Exactly solvable pieces for the spin-1/2 Heisenberg model on the J₁–J₂–J₃ triangular lattice, J = (1, −1/3, 1)

Spins 1/2 sit on the infinite J₁–J₂–J₃ triangular lattice. Its 2D cell has one site (A), and A(1,0) is A shifted by (1,0) cells. Each cell's nine bonds form three symmetry classes:
class 1, J₁ = 1: A–A(1,0), A–A(0,1), A–A(1,−1) (first neighbours, making a connected net)
class 2, J₂ = −1/3: A–A(1,1), A–A(2,−1), A–A(1,−2) (second neighbours, making separate nets)
class 3, J₃ = 1: A–A(2,0), A–A(0,2), A–A(2,−2) (third neighbours, making separate nets)
H = Σ J Sᵢ·Sⱼ counts each bond once, with ħ = 1. Bound the ground-state energy per site, e.

Decimal bounds are rounded outwards (lower ones down, upper ones up). Gaps and percentages come from the printed numbers.

Let cₖ be the mean of ⟨S·S⟩ over class k. The classes have 3, 3 and 3 bonds per site, so e = 3c₁ − c₂ + 3c₃. An operator inequality on a small piece, averaged over its symmetry copies, constrains c₁, c₂ and c₃ in any state. Minimizing e under such constraints gives a lower bound. A piece's sites are numbered as listed, and a sum of spins shares its letter with its quantum number.

Single bonds allow −3/4 ≤ c₁, c₂, c₃ ≤ 1/4, so e ≥ −19/4, with the optimum c = (−3/4, 1/4, −3/4).

Stars.
(a) On the twelve-arm star {A, A(1,0), A(−1,0), A(0,1), A(0,−1), A(2,0), A(−2,0), A(1,−1), A(−1,1), A(0,2), A(0,−2), A(2,−2), A(−2,2)}, K = S₂+…+S₁₃ and T = S₁+K give S₁·K = (1/2)T(T+1) − (1/2)K(K+1) − 3/8, with minimum −7/2 at (K, T) = (6, 11/2) (next −3 at (5, 9/2), then −5/2 at (4, 7/2)). Its six class-1 and six class-3 bonds give 6c₁ + 6c₃ ≥ −7/2, which the last optimum's −9 violates.
By c₂ ≤ 1/4 and (a), e = (−c₂) + (1/2)(6c₁ + 6c₃) ≥ −1/4 − 7/4 = −2, now at c = (−1/4, 1/4, −1/3).

Simplices.
(b) On the triangle {A, A(2,0), A(0,2)}, T = S₁+S₂+S₃ gives S₁·S₂ + S₁·S₃ + S₂·S₃ = (1/2)T(T+1) − 9/8, with minimum −3/4 at T = 1/2 (next 3/4 at 3/2). Its three bonds of class 3 give 3c₃ ≥ −3/4, which the last optimum's −1 violates.
(c) The triangle {A, A(1,0), A(0,1)} has the levels of (b). Its three bonds of class 1 give 3c₁ ≥ −3/4, which the last optimum's −3/4 just meets.
By c₂ ≤ 1/4, (b) and (c), e = (−c₂) + (3c₃) + (3c₁) ≥ −1/4 − 3/4 − 3/4 = −7/4, now at c = (−1/4, 1/4, −1/4).

Complete multipartite pieces gain nothing, as c = (−1/4, 1/4, −1/4) still satisfies all 110 inequalities kept for these pieces, which aren't listed here.

Pieces with weighted inner bonds.
(d) On the 6-site piece {A, A(1,0), A(−1,0), A(0,1), A(2,0), A(1,−1)}, K = S₁+S₂, L = S₃+S₄+S₅+S₆ and T = K+L give K·L + 3S₁·S₂ = (1/2)T(T+1) − (1/2)L(L+1) + K(K+1) − 9/4, with minimum −9/4 at (K, L, T) = (0, 0, 0), (0, 1, 1), (0, 2, 2) and (1, 2, 1) (next −5/4 at (1, 1, 0)). Its bonds 1–2, 1–3, 1–4, 1–6, 2–4, 2–5, 2–6 (class 1) and 1–5, 2–3 (class 3), counted with their weights, give 9c₁ + 2c₃ ≥ −9/4, which the last optimum's −11/4 violates.
(e) On the three-triangle windmill {A, A(2,0), A(0,2), A(−2,0), A(−2,2), A(0,−2), A(2,−2)}, K = S₂+S₃, L = S₄+S₅, M = S₆+S₇, N = K+L+M and T = S₁+N give 2S₁·N + S₆·S₇ + S₄·S₅ + S₂·S₃ = T(T+1) − N(N+1) + (1/2)M(M+1) + (1/2)L(L+1) + (1/2)K(K+1) − 3, with minimum −13/4 at (K, L, M, N, T) = (0, 0, 1, 1, 1/2), (0, 1, 1, 2, 3/2) and (1, 1, 1, 3, 5/2) (next −9/4), up to swapping like groups of sites. Its nine bonds of class 3, counted with their weights, give 15c₃ ≥ −13/4, which the last optimum's −15/4 violates.
By c₂ ≤ 1/4, (d) and (e), e = (−c₂) + (1/3)(9c₁ + 2c₃) + (7/45)(15c₃) ≥ −1/4 − 3/4 − 91/180 = −271/180, now at c = (−109/540, 1/4, −13/60).

Trial states give upper bounds.
Point the spins in a plane, and turn them by 120° and 240° per cell along the two axes. Then c₁ = (1/4)cos 120°, c₂ = (1/4)cos 0° and c₃ = (1/4)cos 120°, so e ≤ −1.

Each row keeps the pieces above it, except in the last column. Gaps run from the exact fractions above to the −1 of the coplanar state, relative to its magnitude.
pieces added | inequalities kept for these pieces (the strongest for each left side) | e ≥ | gap | e ≥ from these and single bonds
single bonds | 6 | −4.7500 | 375% | −4.7500
stars | 7 | −2.0000 | 100% | −2.0000
simplices | 19 | −1.7500 | 75% | −1.7500
complete multipartite pieces | 110 | −1.7500 | 75% | −1.9079
pieces with weighted inner bonds | 4062 | −1.5056 | 51% | −1.5056
The last column also rests on:
  2c₁ + 2c₂ + 5c₃ ≥ −7/4, from equal weights on the triangular bipyramid {A, A(1,0), A(−1,0), A(1,−2), A(−1,2)}
  5c₁ + c₂ + 3c₃ ≥ −7/4, from equal weights on the triangular bipyramid {A, A(0,1), A(2,0), A(1,0), A(0,2)}
  for complete multipartite pieces, e = (40/19)(−c₂) + (6/19)(2c₁ + 2c₂ + 5c₃) + (9/19)(5c₁ + c₂ + 3c₃) ≥ −10/19 − 21/38 − 63/76 = −145/76
Of the inequalities kept in all rows together, 4191 aren't printed above, as no bound in the table needs them.

So −1.5056 ≤ e ≤ −1.0000. The coplanar state, with c = (−1/8, 1/4, −1/8), leaves slack 0 in c₂ ≤ 1/4, 7/8 in (d) and 11/8 in (e). Multiplied by 1, 1/3 and 7/45, that is 0%, 58% and 42% of the gap of 91/180. With e ≤ −1, single bonds and the lettered inequalities force −0.250 ≤ c₁ ≤ −0.033; c₂ ≥ −0.256; −0.217 ≤ c₃ ≤ 0.000.

Varying J₃ alone also uses:
  15c₁ ≥ −13/4, from weights 2 (1–2, 1–3, 1–4, 1–5, 1–6, 1–7) and 1 (2–3, 4–5, 6–7) on the three-triangle windmill {A, A(1,0), A(0,1), A(−1,0), A(−1,1), A(0,−1), A(1,−1)}
  30c₁ + 6c₂ + 3c₃ ≥ −21/4, from weights 4 (1–2, 1–3, 1–4, 1–5, 1–6, 1–7) and 1 (2–3, 2–4, 2–5, 2–6, 2–7, 3–4, 3–5, 3–6, 3–7, 4–5, 4–6, 4–7, 5–6, 5–7, 6–7) on the 7-site simplex {A, A(1,0), A(−1,0), A(0,1), A(0,−1), A(1,−1), A(−1,1)}
The bound is then a broken line:
J₃ | optimal c | e ≥
0 to 1/10 | (−13/60, 1/4, −1/12) | −9/10 − (1/4)J₃
1/10 to 2/9 | (−9/44, 1/4, −9/44) | −19/22 − (27/44)J₃
2/9 to 2 | (−109/540, 1/4, −13/60) | −77/90 − (13/20)J₃